Is there a bond in the 4fπ state of an electron and the charges 1 and 2/3?

An electron in ℝ³ has H = −½Δ − 1/r_A − 2/(3r_B) in atomic units, with A and B fixed R apart. In ξ = (r_A+r_B)/R and η = (r_B−r_A)/R, the level that becomes 4f in the united atom, 4fπ, has axial angular momentum m = 1, no node in ξ and 2 nodes in η. With its energy E(R), does W = E + 2/(3R) have a well, or dip under its limit at infinite R?

Bounds are rounded outwards (lower ones down, upper ones up), with the well's depth rounded down and distances after "good to" up. The percentage comes from the printed numbers.

2pπ, 3dπ and 4fπ never cross, so at large R they end at −1/8 (n = 2 on A), −1/18 (n = 2 on B) and −1/18 (n = 3 on A) (in a tie B's state is lower, as it feels the larger neighbour), 4fπ with parabolic numbers n₁ = 0, n₂ = 1. There W ≈ −1/18 − 3/R² + 6/R³ (uncertified), which attracts at long range through the n = 3 state's dipole in the field of charge 2/3.

With E = −2p²/R², 2r_Ar_B(H−E) is the sum of X = −∂(ξ²−1)∂ + 1/(ξ²−1) + p²(ξ²−1) − (5/3)Rξ on ξ > 1 and Y = −∂(1−η²)∂ + 1/(1−η²) + p²(1−η²) − (1/3)Rη on |η| < 1. X's lowest eigenvalue α and Y's third β grow with p and cancel at the level, so 4fπ lies above a trial energy exactly when α + β > 0 there. On Laguerre and Legendre series, X and Y are diagonal plus a sum of squares. Dropping the squares beyond a cut gives exact floors under α and β, and zeroing the coefficients beyond it gives ceilings.
An uncertified scan of the curve suggests three distances, and their energies the trial value W = −0.0595, where p² = (1/3)R + 0.02975R²:
R = 20, p² ≈ 18.567: α ≥ −22.51 and β ≥ 22.59, so α + β ≥ 0.08.
R = 25, p² ≈ 26.927: α ≤ −27.5 and β ≤ 27.4, so α + β ≤ −0.1.
R = 30, p² ≈ 36.775: α ≥ −32.59 and β ≥ 32.79, so α + β ≥ 0.2.
So W is under −0.0595 at 25 but above it at 20 and 30, and has a minimum between. Shorter cuts at N Laguerre and L Legendre terms show how many that takes:
N | L | W(20) ≥ | W(25) ≤ | W(30) ≥ | well? | time
2 | 4 | −0.07411 | −0.05337 | −0.13826 | undecided | 8 ms
2 | 6 | −0.06289 | −0.05933 | −0.06929 | undecided | 8 ms
2 | 8 | −0.05949 | −0.05994 | −0.06003 | undecided | 9 ms
3 | 10 | −0.05918 | −0.05998 | −0.05909 | yes | 9 ms

Closer triples narrow it. W(24) is at least 2.0×10⁻⁵ under W(23) and 6.4×10⁻⁵ under W(25). W(23.8) is at least 1.4×10⁻⁷ under W(23.6) and 3.4×10⁻⁶ under W(24). W(23.7) is at least 3.1×10⁻⁸ under W(23.68) and 5.2×10⁻⁹ under W(23.72). So a minimum lies within 0.02 of 23.7, where W ≤ −0.06005.

Here are more enclosures along 4fπ. The kinetic energy T, and W's slope, which the virial theorem gives as −(W+T)/R from unrounded values, are uncertified.
R | E | W + 1/18 | T | slope
14 | [−0.0975, −0.0974] | [0.0056, 0.0058] | 0.0926 | −0.0031
19 | [−0.09360, −0.09359] | [−0.00296, −0.00294] | 0.0735 | −0.00079
24 | [−0.08784, −0.08783] | [−0.00451, −0.00449] | 0.0594 | 2.6×10⁻⁵
30 | [−0.08130, −0.08129] | [−0.00353, −0.00351] | 0.0527 | 0.00021
38 | [−0.07525, −0.07524] | [−0.00216, −0.00214] | 0.0530 | 0.00012
59 | [−0.06771, −0.06770] | [−0.00086, −0.00084] | 0.0547 | 2.9×10⁻⁵
80 | [−0.06436, −0.06435] | [−0.00048, −0.00046] | 0.0551 | 1.2×10⁻⁵

To cover the gaps between these points, note that the product RE falls as R grows, with slope −T. So a floor under E at R keeps W ≥ −0.064 inwards as far as (RE + 2/3)/(−0.064):
E(80) ≥ −0.0644 gives RW ≥ −5.152 + 2/3, good to 70.1.
E(70.1) ≥ −0.0657 gives RW ≥ −4.60557 + 2/3, good to 61.6.
E(61.6) ≥ −0.0672 gives RW ≥ −4.13952 + 2/3, good to 54.3.
E(54.3) ≥ −0.0689 gives RW ≥ −3.74127 + 2/3, good to 48.1.
E(48.1) ≥ −0.0708 gives RW ≥ −3.40548 + 2/3, good to 42.8.
E(42.8) ≥ −0.0728 gives RW ≥ −3.11584 + 2/3, good to 38.3.
E(38.3) ≥ −0.0751 gives RW ≥ −2.87633 + 2/3, good to 34.6.
E(34.6) ≥ −0.0775 gives RW ≥ −2.6815 + 2/3, good to 31.5.
E(31.5) ≥ −0.08 gives RW ≥ −2.52 + 2/3, good to 29.
E(29) ≥ −0.0823 gives RW ≥ −2.3867 + 2/3, good to 26.9.
In all, 21 steps reach 0, the shortest 1.3 long at R = 22.2. W ≥ −0.0608 takes 52 steps (0.4 s). W ≥ −0.06017 takes 125 steps (0.9 s).

So the least W for R ≤ 80 is in [−0.06017, −0.06005], a gap of 2.7% of the depth 0.00449 that comes next. 4fπ is bound by at least 0.00449 hartree (0.12 eV) against −1/18. Multiplying both charges by t, at R/t, multiplies E by t² and the repulsion by t³, so it stays bound for t < 1 + 0.00449×23.7/(2/3), which is at least 1.15.